The first electron miniband of a nonpolar GaN/AlGaN superlattice with five layers in 4.5 nm

At zero in-plane momentum, an electron's envelope u(z) has H = −(d/dz) p (d/dz) + V, with p = (38.1/m) meV nm² for a relative mass m. These model layers repeat without end:

layer | material | d (nm) | V (meV) | m
1 | Al0.5Ga0.5N | 0.5 | 850 | 0.26
2 | GaN | 1.2 | 0 | 0.2
3 | Al0.5Ga0.5N | 0.8 | 850 | 0.26
4 | GaN | 1.5 | 0 | 0.2
5 | Al0.1Ga0.9N | 0.5 | 160 | 0.21

Enclose miniband 1 for all Bloch vectors, in meV.

All bounds are rounded outwards (lower ones down, upper ones up). Widths, gaps and percentages come from the printed bounds.

A free (Neumann) cut lets u jump, so it can only lower the levels. A hard (Dirichlet) one forces u = 0, and can only raise them. Neither leaves any dependence on the Bloch vector. Cutting all five interfaces leaves boxes with levels V + p(jπ/d)², from j = 0 if free and j = 1 if hard. Here p ≈ 146.54, 190.5, 146.54, 190.5, 181.43 and pπ²/d² ≈ 5785, 1306, 2260, 836, 7163. Rounded outwards, the free levels start 0, 0 and the hard ones 836, 1306.

Cutting through the middles of layers 1 and 3 leaves two wells.

between layers | lowest free levels ≥ | lowest hard levels ≤
1 and 3 | 238.3 | 530.0
3 and 1 | 169.6, 649.6 | 276.9, 1095.2

Sorted, these put miniband 1 in [169.6, 276.9] and miniband 2 above 238.3, which doesn't separate them.

Each level is certified by a count. A layer's solution with end values u and w gives ⟨H − E⟩ = a(u² + w²) − 2buw, where q = √(|E − V|/p), a = pq cot qd and b = pq/sin qd (hyperbolic if E < V). Adding these forms gives an exact Schur complement, a cyclic matrix in which neighbouring interfaces couple by −b (the last by +b if u is antiperiodic). So the levels below E number Σ ⌊qd/π⌋, over layers with E > V, plus that matrix's negative pivots (Wittrick–Williams).

By Floquet theory the bottom of miniband 1 is the first periodic level. At E = 187, with p and q unrounded in the later columns:

layer | E − V | q | qd | a | b
1 | −663 | 2.1271 | 1.064 | 396.05 | 244.34
2 | 187 | 0.9908 | 1.189 | 75.80 | 203.39
3 | −663 | 2.1271 | 1.702 | 333.15 | 117.61
4 | 187 | 0.9908 | 1.486 | 16.01 | 189.42
5 | 27 | 0.3858 | 0.193 | 358.35 | 365.12

From the interface before layer 1, the diagonal is 754.40, 471.85, 408.95, 349.16, 374.36 and the corner entry −365.12. These rounded entries have pivots 754, 393, 304, 304, 0.041, of the same signs as the exact ones, so the count is 0 + 0 = 0 and the bottom is above 187.

The top of miniband 1 is the first antiperiodic level. At E = 215.7:

layer | E − V | q | qd | a | b
1 | −634.3 | 2.0805 | 1.040 | 391.876 | 246.207
2 | 215.7 | 1.0641 | 1.277 | 61.351 | 211.789
3 | −634.3 | 2.0805 | 1.664 | 327.539 | 119.717
4 | 215.7 | 1.0641 | 1.596 | −5.137 | 202.774
5 | 55.7 | 0.5541 | 0.277 | 353.526 | 367.541

From the interface before layer 1, the diagonal is 745.402, 453.227, 388.890, 322.402, 348.389 and the corner entry 367.541. These rounded entries have pivots 745, 372, 268, 269, −0.17, of the same signs as the exact ones, so the count is 0 + 1 = 1 and the top is below 215.7.

Bisecting on the same count gives the levels for each choice of cut:

cut at | bottom ≥ | top ≤ | excess over the last row's width | time
every interface | 0 | 836 | 2821% | –
every barrier | 169.6 | 276.9 | 275% | 0.2 s
middle of layer 1 only | 182.1 | 240.4 | 104% | 0.1 s on average
middle of layer 2 only | 185.7 | 217.6 | 11% | –
middle of layer 3 only | 182.3 | 226.4 | 54% | –
middle of layer 4 only | 161 | 325 | 473% | –
middle of layer 5 only | 119 | 310 | 567% | –
no cut | 187.01 | 215.63 | – | 71 ms

The free cut in layer 1 loses about 4.9 at the bottom. Adding γu² just after it and subtracting γu² just before it changes nothing in the uncut crystal, but makes the bound 185.57 at γ = −30, 187.01 at γ = −61 and 175.39 at γ = −120 meV nm. These γ are chosen from the uncut crystal's edge state, as about half, once and twice its p(du/dz)/u ≈ −60.7 there.

With no cut, the bottom is also at most 187.02 and the top at least 215.62, so the width lies in [28.60, 28.62]. Miniband 2 starts in [331.36, 331.37], so the gap above lies in [115.73, 115.75].